Free energy of the Ising ferromagnet on the kagome lattice

The infinite kagome lattice has sites A, B and C in each cell (x,y). The bonds are A–B, A–B(−1,0), A–C, A–C(0,−1), B–C, B–C(1,−1) and their translates, where a bare letter means cell 0. Each site has a spin + or −, and δᵢⱼ is 1 for equal spins and 0 otherwise. The Boltzmann weight has a factor (3/2)^δᵢⱼ for each bond. Up to a shift of the energy's zero, that is H = −ΣJσᵢσⱼ with βJ = 0.203. Z sums these weights on a box of N sites with free boundaries. Bound p = lim (ln Z)/N, which is −βf per site.

Bounds are rounded outwards (lower ones down, upper ones up). Gaps and percentages come from the printed numbers.

The best product state found is uniform. By Gibbs–Bogoliubov, p is at least any state's entropy plus its mean log weight, here ln 2 + ln(3/2), so p ≥ 1.0986.

Order the sites by y, then x, then letter, and write the weight as a product of one factor W per site, which depends on that site and on a few earlier ones, its shield. Summing over the last site turns its W into a number R(shield), and so on backwards, so each site multiplies Z by between min R and max R. Moving a positive factor from some sites in one W to their translates in another leaves p unchanged, and can make R more even. Each site is numbered 0, and its shield 1, 2, … is the first k of its list.
A: B(−1,0), C(0,−1), C(1,−1), C(−1,0), C(2,−1), C(−2,0), C(3,−1), C(−3,0), C(4,−1), C(−4,0), C(5,−1)
B: A, C(1,−1), C(2,−1), C(−1,0), C(3,−1), C(−2,0), C(4,−1), C(−3,0), C(5,−1), C(−4,0), C(6,−1)
C: B, A, C(−1,0), C(2,−1), C(−2,0), C(1,−1), C(3,−1), C(−3,0), C(4,−1), C(−4,0), C(5,−1)
Shield states are listed up to reversing all spins.

With nothing moved, only the sites that interact with site 0 matter.
A: W = (3/2)^(δ₀₁ + δ₀₂), so R(++) = 9/4 + 1 = 13/4, R(+−) = 2×3/2 = 3.
B: W = (3/2)^(δ₀₁ + δ₀₂), so R(++) = 9/4 + 1 = 13/4, R(+−) = 2×3/2 = 3.
C: W = (3/2)^(δ₀₁ + δ₀₂), so R(++) = 9/4 + 1 = 13/4, R(+−) = 2×3/2 = 3.
Hence 3 × 3 × 3 ≤ e^(3p) ≤ 13/4 × 13/4 × 13/4, and 1.098 ≤ p ≤ 1.179.

At k = 2, move factors from 1,2 of A to 0,2 of B and 1,2 of C to 0,1 of B.
A: W = (3/2)^(δ₀₁ + δ₀₂) · (12/13)^δ₁₂, and R = 27/13 + 12/13 = 3 always.
B: W = (3/2)^(δ₀₁ + δ₀₂) · (13/12)^(δ₀₁ + δ₀₂), so R(++) = 169/64 + 1 = 233/64, R(+−) = 2×13/8 = 13/4.
C: W = (3/2)^(δ₀₁ + δ₀₂) · (12/13)^δ₁₂, and R = 27/13 + 12/13 = 3 always.
Hence 3 × 13/4 × 3 ≤ e^(3p) ≤ 3 × 233/64 × 3, and 1.125 ≤ p ≤ 1.164.

At k = 3, move factors from 1,2 of A to 0,2 of B; 1,3 of A to 0,3 of B; 2,3 of A to 3,0 of C; 1,2 of B to 0,3 of A and 1,2 of C to 0,1 of B.
A: W = (3/2)^(δ₀₁ + δ₀₂) · (12/13)^δ₁₂ · (47/48)^(δ₁₃ + δ₂₃) · (39/35)^δ₀₃, so R(+++) = 2.2189 + 0.8850 = 3.1039, R(++−) = 2.0769 + 1.0286 = 3.1055, R(+−+) = R(+−−) = 1.6366 + 1.4688 = 3.1054.
B: W = (3/2)^(δ₀₁ + δ₀₂) · (13/12)^δ₀₂ · (48/47)^δ₀₃ · (35/39)^δ₁₂ · (41/38)^δ₀₁, so R(+++) = 2.41041 + 0.89744 ≈ 3.3079, R(++−) = 2.3602 + 0.9165 = 3.2767, R(+−+) = 1.6529 + 1.6250 = 3.2779, R(+−−) = 1.6184 + 1.6596 = 3.2780.
C: W = (3/2)^(δ₀₁ + δ₀₂) · (48/47)^δ₀₃ · (38/41)^δ₁₂, so R(+++) = 2.12974 + 0.92683 ≈ 3.0566, R(++−) = R(+−+) = R(+−−) = 2.0854 + 0.9465 = 3.0319.
Hence, rounding outwards, 3.1038 × 3.2767 × 3.0319 ≤ e^(3p) ≤ 3.1055 × 3.3079 × 3.0566, and 1.1428 ≤ p ≤ 1.1490.

Next, arbitrary moved factors are optimized for each side separately, the lower one by a local search. The upper bound is then the Markov entropy decomposition, which replaces the entropy per site by that of a site given its shield. Gaps are relative to Δ = p − 1.0986, the gain over uniformly random states, which is 0.0462 at the midpoint of the best bounds.
k | shield states | p ≥ | p ≤ | gap/Δ | time
2 | 6 | 1.125 | 1.164 | 84% | 0.07 s
3 | 12 | 1.1430 | 1.1466 | 7.8% | 0.09 s
4 | 24 | 1.1438 | 1.1459 | 4.5% | 0.1 s
5 | 48 | 1.14460 | 1.14508 | 1.0% | 0.1 s
7 | 192 | 1.144797 | 1.144819 | 0.048% | 0.1 s
9 | 768 | 1.1448071 | 1.1448083 | 0.0026% | 0.7 s
11 | 3,072 | 1.144807665 | 1.144807734 | 0.00015% | 11 s

Adding C(1,−1) for A, C(2,−1) for B and C(−1,0) for C at k = 3 divides the gap by 11, while adding C(−1,0) for A, C(−1,0) for B and C(2,−1) for C at k = 4 removes 42% of it. The Bethe approximation, 1.1394, lies 12% of Δ below the best lower bound. At k = 7, the upper bound is 1.179 with nothing moved, no better with one-site factors, 1.144825 with pairs, no better with triples and 1.144819 with four-site factors, as with all factors.

The local distribution that attains the k = 11 upper bound has, uncertified, ⟨δᵢⱼ⟩ = 0.620, against 0.500 in the product state. With the weight (3/2)^(δᵢⱼ) changed to w^(δᵢⱼ), w = 250/167 gives p ≤ 1.142333318 and w = 1503/1000 gives p ≤ 1.147284815. As p is convex in ln w, with slope 2⟨δᵢⱼ⟩, chords to p ≥ 1.144807665 prove 0.61920 ≤ ⟨δᵢⱼ⟩ ≤ 0.61991, averaged over bonds. For the entropy s = p − 2⟨δᵢⱼ⟩ ln(3/2) that means 0.64210 ≤ s ≤ 0.64268, out of ln 2 = 0.693.